Tsirelson's bound for a Bell operator with 4 + 4 observables

Hermitian operators Aᵢ on one system and Bⱼ on another all square to 1. Let E₀ be the least mean of H over all such operators and all states. Does the bound for numbers ±1 still hold?
  (a) H = A₁(B₁ + B₂ + B₄) + A₂(B₁ − B₂ + B₄) + A₃(B₁ + B₃) + A₄(B₃ − B₄)
  (b) H = A₁(2B₁ + B₂ + B₄) + A₂(B₁ − 2B₂ − 2B₄) + A₃(2B₁ + B₃) + A₄(B₃ − 2B₄)
  (c) H = A₁(B₁ + 2B₂ + B₄) + A₂(3B₁ − 3B₂ + 2B₄) + A₃(B₁ − 3B₃) + A₄(3B₃ − 3B₄)
  (d) H = A₁(B₁ + B₂ + B₄) + A₂(B₁ + B₂ − B₄) + A₃(B₁ + B₃) + A₄(B₃ − B₄)

Bounds are rounded outwards (lower ones down, upper ones up). Percentages come from the rounded numbers as printed.

(a) Write H = Σ AᵢCᵢ. With numbers ±1, the best A's give −Σ|Cᵢ|, and B₁ = 1 loses nothing. The signs of the B's give Σ|Cᵢ| = 6 for ++++, 6 for +++−, 6 for ++−+, 2 for ++−−, 6 for +−++, 6 for +−+−, 6 for +−−+, 2 for +−−−. So classically H ≥ −6.

For operators, with braces for anticommutators,
  C₁² = 3 + {B₁, B₂} + {B₁, B₄} + {B₂, B₄}
  C₂² = 3 − {B₁, B₂} + {B₁, B₄} − {B₂, B₄}
  C₃² = 2 + {B₁, B₃}
  C₄² = 2 − {B₃, B₄}
Weights are chosen roughly in proportion to 1/√⟨Cᵢ²⟩ at a numerical minimum of ⟨H⟩. The anticommutators cancel or fit into squares: W = 3C₁² + 3C₂² + 4C₃² + 4C₄² = 34 + 4{B₁, B₃} + 6{B₁, B₄} − 4{B₃, B₄} = 49 − [(2/3)(3B₁ − 2B₃ − 3B₄)² + (1/3)B₃²] ≤ 49. As ⟨AᵢCᵢ⟩² ≤ ⟨Cᵢ²⟩, Cauchy–Schwarz gives ⟨H⟩² ≤ (1/3 + 1/3 + 1/4 + 1/4)·49 = 343/6, and E₀ ≥ −7√42/6 ≥ −7.5609.

In a singlet, spin components along unit vectors a and b have the mean product −a·b, so an Aᵢ along Cᵢ gives minus its length. With Pauli matrices Z and X, take B₁ = Z, B₂ = (5/13)Z + (12/13)X, B₃ = (5/13)Z + (12/13)X, B₄ = (4/5)Z − (3/5)X. Then
  C₁ = (142/65)Z + (21/65)X, of length √20605/65
  C₂ = (92/65)Z − (99/65)X, of length √18265/65
  C₃ = (18/13)Z + (12/13)X, of length 6√13/13
  C₄ = −(27/65)Z + (99/65)X, of length 9√130/65
and ⟨H⟩ ≤ −7.5303, which breaks the classical bound.

Hence −7.5609 ≤ E₀ ≤ −7.5303, a gap of 2.0% of the trial state's violation of the classical bound (7.5303 − 6 = 1.5303).

(b) The signs of the B's give Σ|Cᵢ| = 11 for ++++, 9 for +++−, 11 for ++−+, 5 for ++−−, 7 for +−++, 11 for +−+−, 7 for +−−+, 7 for +−−−. So classically H ≥ −11.

For operators,
  C₁² = 6 + 2{B₁, B₂} + 2{B₁, B₄} + {B₂, B₄}
  C₂² = 9 − 2{B₁, B₂} − 2{B₁, B₄} + 4{B₂, B₄}
  C₃² = 5 + 2{B₁, B₃}
  C₄² = 5 − 2{B₃, B₄}
Then W = 3C₁² + 2C₂² + 3C₃² + 3C₄² = 66 + 2{B₁, B₂} + 6{B₁, B₃} + 2{B₁, B₄} + 11{B₂, B₄} − 6{B₃, B₄} = 106 − [(−2B₁ + 3B₃ + 2B₄)² + (B₁ − 2B₂ + 2B₄)² + 7(B₂ − B₄)²] ≤ 106. So ⟨H⟩² ≤ (1/3 + 1/2 + 1/3 + 1/3)·106 = 159, and E₀ ≥ −√159 ≥ −12.6096.

Take B₁ = Z, B₂ = X, B₃ = (3/5)Z − (4/5)X, B₄ = X. Then
  C₁ = 2Z + 2X, of length 2√2
  C₂ = Z − 4X, of length √17
  C₃ = (13/5)Z − (4/5)X, of length √185/5
  C₄ = (3/5)Z − (14/5)X, of length √205/5
and ⟨H⟩ ≤ −12.5353, which breaks the classical bound.

Hence −12.6096 ≤ E₀ ≤ −12.5353, a gap of 4.8% of the trial state's violation of the classical bound (12.5353 − 11 = 1.5353).

(c) The signs of the B's give Σ|Cᵢ| = 8 for ++++, 12 for +++−, 16 for ++−+, 8 for ++−−, 10 for +−++, 14 for +−+−, 18 for +−−+, 10 for +−−−. So classically H ≥ −18.

For operators,
  C₁² = 6 + 2{B₁, B₂} + {B₁, B₄} + 2{B₂, B₄}
  C₂² = 22 − 9{B₁, B₂} + 6{B₁, B₄} − 6{B₂, B₄}
  C₃² = 10 − 3{B₁, B₃}
  C₄² = 18 − 9{B₃, B₄}
Then W = 4C₁² + C₂² + 2C₃² + C₄² = 84 − {B₁, B₂} − 6{B₁, B₃} + 10{B₁, B₄} + 2{B₂, B₄} − 9{B₃, B₄} = 136 − [(B₁ + B₂ − 2B₄)² + (3/5)(2B₁ + 5B₃ + 3B₄)² + (58/5)(B₁ − B₄)²] ≤ 136. So ⟨H⟩² ≤ (1/4 + 1 + 1/2 + 1)·136 = 374, and E₀ ≥ −√374 ≥ −19.3391.

Take B₁ = Z, B₂ = −(1/2)Z − (√3/2)X, B₃ = −Z, B₄ = Z. Then
  C₁ = Z − √3 X, of length 2
  C₂ = (13/2)Z + (3√3/2)X, of length 7
  C₃ = 4Z, of length 4
  C₄ = −6Z, of length 6
and ⟨H⟩ = −19, which breaks the classical bound.

Hence −19.3391 ≤ E₀ ≤ −19, a gap of 34% of the trial state's violation of the classical bound (19 − 18 = 1).

(d) The signs of the B's give Σ|Cᵢ| = 6 for ++++, 8 for +++−, 6 for ++−+, 4 for ++−−, 4 for +−++, 6 for +−+−, 4 for +−−+, 2 for +−−−. So classically H ≥ −8.

For operators,
  C₁² = 3 + {B₁, B₂} + {B₁, B₄} + {B₂, B₄}
  C₂² = 3 + {B₁, B₂} − {B₁, B₄} − {B₂, B₄}
  C₃² = 2 + {B₁, B₃}
  C₄² = 2 − {B₃, B₄}
Then W = 5C₁² + 4C₂² + 5C₃² + 5C₄² = 47 + 9{B₁, B₂} + 5{B₁, B₃} + {B₁, B₄} + {B₂, B₄} − 5{B₃, B₄} = 81 − [(5/2)(−B₁ + 2B₃ + B₄)² + (1/2)(3B₁ − 2B₂ + B₄)² + 6(B₁ − B₂)²] ≤ 81. So ⟨H⟩² ≤ (1/5 + 1/4 + 1/5 + 1/5)·81 = 1377/20, and E₀ ≥ −9√85/10 ≥ −8.2976.

Take B₁ = Z, B₂ = Z, B₃ = (4/5)Z + (3/5)X, B₄ = −(5/13)Z − (12/13)X. Then
  C₁ = (21/13)Z − (12/13)X, of length 3√65/13
  C₂ = (31/13)Z + (12/13)X, of length √1105/13
  C₃ = (9/5)Z + (3/5)X, of length 3√10/5
  C₄ = (77/65)Z + (99/65)X, of length 11√130/65
and ⟨H⟩ ≤ −8.2444, which breaks the classical bound.

Hence −8.2976 ≤ E₀ ≤ −8.2444, a gap of 22% of the trial state's violation of the classical bound (8.2444 − 8 = 0.2444).